Sharing out the kinetic energy in H₈⁷⁺ as a piece of the face-centred cubic lattice

Nuclei 1–8, each of charge 1, are fixed at (0,0,0), (0,1,1), (1,0,1), (1,2,1), (2,1,1), (2,2,0), (2,3,1) and (3,2,1), in units of 0.8/√2. An electron in ℝ³, at distances r₁, …, r₈ from them, has H = −½Δ − 1/r₁ − … − 1/r₈ in atomic units. How well do fragments of fewer than 8 nuclei bound its ground energy E from below?

Bounds are rounded outwards (lower ones down, upper ones up). Gaps, and the percentages of them closed, come from the printed bounds.

The point group Cs makes the sites within {2,3}, {4,5} and {7,8} equivalent. The distances are
site | to 1 | to 2 | to 3 | to 4 | to 5 | to 6 | to 7 | to 8
1 | 0 | 0.8 | 0.8 | 1.39 | 1.39 | 1.6 | 2.12 | 2.12
2 | 0.8 | 0 | 0.8 | 0.8 | 1.13 | 1.39 | 1.6 | 1.79
4 | 1.39 | 0.8 | 1.13 | 0 | 0.8 | 0.8 | 0.8 | 1.13
6 | 1.6 | 1.39 | 1.39 | 0.8 | 0.8 | 0 | 0.8 | 0.8
7 | 2.12 | 1.6 | 1.79 | 0.8 | 1.13 | 0.8 | 0 | 0.8

If H is an average of Hamiltonians with charges on fewer sites, E is at least the average of their ground energies, since H's ground state is a trial state for each of these fragments. If each fragment's weight is shared among its images under Cs, it's enough to match the total charges 1 on {1}, 2 on {2,3}, 2 on {4,5}, 1 on {6} and 2 on {7,8}. Single atoms do best with charge 8 each and the weights 1/8, 1/4, 1/4, 1/8 and 1/4, which gives E ≥ −32. For more sites, a search with linear programs picks weights, and charges in steps of 0.5. Beyond pairs it skips some sets of sites, favouring the most spread out. Pairs are certified in spheroidal coordinates, larger fragments by Birman–Schwinger.

With nearest-neighbour pairs:
−½Δ − 4/r₁ − 4/r₂ (sites 0.8 apart) ≥ −14.14, weight 1/4
−½Δ − 4/r₂ − 4/r₄ (sites 0.8 apart) ≥ −14.14, weight 1/4
−½Δ − 4/r₄ − 4/r₆ (sites 0.8 apart) ≥ −14.14, weight 1/4
−½Δ − 4/r₇ − 4/r₈ (sites 0.8 apart) ≥ −14.14, weight 1/4
The charges add up: (1/4)(4) = 1 on {1}; (1/4)(4) + (1/4)(4) = 2 on {2,3}; (1/4)(4) + (1/4)(4) = 2 on {4,5}; (1/4)(4) = 1 on {6}; (1/4)(8) = 2 on {7,8}. So E ≥ −(1/4)(14.14) − (1/4)(14.14) − (1/4)(14.14) − (1/4)(14.14) ≥ −14.14.

With all pairs:
−½Δ − 4/r₁ − 4/r₄ (sites 1.39 apart) ≥ −11.16, weight 1/4
−½Δ − 4/r₂ − 4/r₆ (sites 1.39 apart) ≥ −11.16, weight 1/4
−½Δ − 4/r₂ − 4/r₈ (sites 1.79 apart) ≥ −10.32, weight 1/4
−½Δ − 4/r₄ − 4/r₈ (sites 1.13 apart) ≥ −12.07, weight 1/4
The charges add up: (1/4)(4) = 1 on {1}; (1/4)(4) + (1/4)(4) = 2 on {2,3}; (1/4)(4) + (1/4)(4) = 2 on {4,5}; (1/4)(4) = 1 on {6}; (1/4)(4) + (1/4)(4) = 2 on {7,8}. So E ≥ −(1/4)(11.16) − (1/4)(11.16) − (1/4)(10.32) − (1/4)(12.07) ≥ −11.18.

With triples:
−½Δ − 3/r₁ − 2.5/r₄ − 2.5/r₅ (sites 1.39, 1.39, 0.8 apart) ≥ −9.29, weight 13/75
−½Δ − 3/r₁ − 2.5/r₄ − 2.5/r₈ (sites 1.39, 2.12, 1.13 apart) ≥ −7.99, weight 4/25
−½Δ − 3/r₂ − 2.5/r₅ − 3/r₇ (sites 1.13, 1.6, 1.13 apart) ≥ −9.44, weight 2/15
−½Δ − 3/r₂ − 3/r₅ − 3/r₇ ≥ −10.38, weight 2/15
−½Δ − 3/r₂ − 2.5/r₆ − 2/r₈ (sites 1.39, 1.79, 0.8 apart) ≥ −8.15, weight 2/5
The charges add up: (13/75)(3) + (4/25)(3) = 1 on {1}; (2/15)(3) + (2/15)(3) + (2/5)(3) = 2 on {2,3}; (13/75)(5) + (4/25)(2.5) + (2/15)(2.5) + (2/15)(3) = 2 on {4,5}; (2/5)(2.5) = 1 on {6}; (4/25)(2.5) + (2/15)(3) + (2/15)(3) + (2/5)(2) = 2 on {7,8}. So E ≥ −(13/75)(9.29) − (4/25)(7.99) − (2/15)(9.44) − (2/15)(10.38) − (2/5)(8.15) ≥ −8.80.

With quadruples:
−½Δ − 2.5/r₁ − 2/r₄ − 2/r₅ − 2/r₆ (sites 1.39, 1.39, 1.6, 0.8, 0.8, 0.8 apart) ≥ −9.71, weight 16/305
−½Δ − 2.5/r₁ − 1.5/r₄ − 2/r₅ − 2/r₇ (sites 1.39, 1.39, 2.12, 0.8, 0.8, 1.13 apart) ≥ −8.14, weight 106/305
−½Δ − 1.5/r₂ − 2/r₃ − 2/r₆ − 2/r₇ (sites 0.8, 1.39, 1.6, 1.39, 1.79, 0.8 apart) ≥ −7.46, weight 72/305
−½Δ − 2/r₂ − 2/r₃ − 2/r₆ − 2/r₇ ≥ −8.03, weight 47/305
−½Δ − 2.5/r₂ − 2.5/r₃ − 2.5/r₆ − 2.5/r₇ ≥ −10.74, weight 14/305
−½Δ − 2/r₂ − 2/r₄ − 1.5/r₅ − 2.5/r₈ (sites 0.8, 1.13, 1.79, 0.8, 1.13, 0.8 apart) ≥ −9.11, weight 10/61
The charges add up: (16/305)(2.5) + (106/305)(2.5) = 1 on {1}; (72/305)(3.5) + (47/305)(4) + (14/305)(5) + (10/61)(2) = 2 on {2,3}; (16/305)(4) + (106/305)(3.5) + (10/61)(3.5) = 2 on {4,5}; (16/305)(2) + (72/305)(2) + (47/305)(2) + (14/305)(2.5) = 1 on {6}; (106/305)(2) + (72/305)(2) + (47/305)(2) + (14/305)(2.5) + (10/61)(2.5) = 2 on {7,8}. So E ≥ −(16/305)(9.71) − (106/305)(8.14) − (72/305)(7.46) − (47/305)(8.03) − (14/305)(10.74) − (10/61)(9.11) ≥ −8.33.

All 8 nuclei together, with 9 Sturmian shells each, give −7.8118 ≤ E ≤ −7.8038 in 1.7 s. Gaps are measured from −7.8038.
fragments | site sets tried | lower | gap/(−E) | previous gap closed | added time
atoms | 5 | −32 | 310% | – | –
nearest-neighbour pairs | 8 | −14.14 | 81% | 74% | 0.1 s
all pairs | 16 | −11.18 | 43% | 47% | 0.3 s
triples | 17 | −8.80 | 13% | 70% | 29 s
quadruples | 12 | −8.33 | 6.7% | 47% | 31 s

By weight, the chosen pairs are 1.43 apart, against 1.18 over all 28 pairs. Searching again without one pair and its equivalents takes −11.18 to −11.36 for {4,8}, −11.28 for {1,4}, −11.28 for {2,6} and −11.26 for {2,8}. The pair bound lets each fragment choose its own state, with these uncertified moments:
state | ⟨−½Δ⟩ | ⟨1/r⟩ at 1 | ⟨1/r⟩ at 2,3 | ⟨1/r⟩ at 4,5 | ⟨1/r⟩ at 6 | ⟨1/r⟩ at 7,8
{1,4}, charges 4, 4 | 7.20 | 2.29 | – | 2.29 | – | –
{2,6}, charges 4, 4 | 7.20 | – | 2.29 | – | 2.29 | –
{2,8}, charges 4, 4 | 7.64 | – | 2.24 | – | – | 2.24
{4,8}, charges 4, 4 | 6.99 | – | – | 2.38 | – | 2.38
all 8 | 2.0 | 0.808 | 1.10 | 1.58 | 1.41 | 1.13
On average they pay 7.26 of kinetic energy for 18.4 of attraction, where the real state pays 2.0 for 9.8.

The nuclei repel by at least 26.61, so the −14.14 from nearest-neighbour pairs, unlike the atoms' bound, puts this geometry above −0.5, the energy of hydrogen and 7 distant bare nuclei.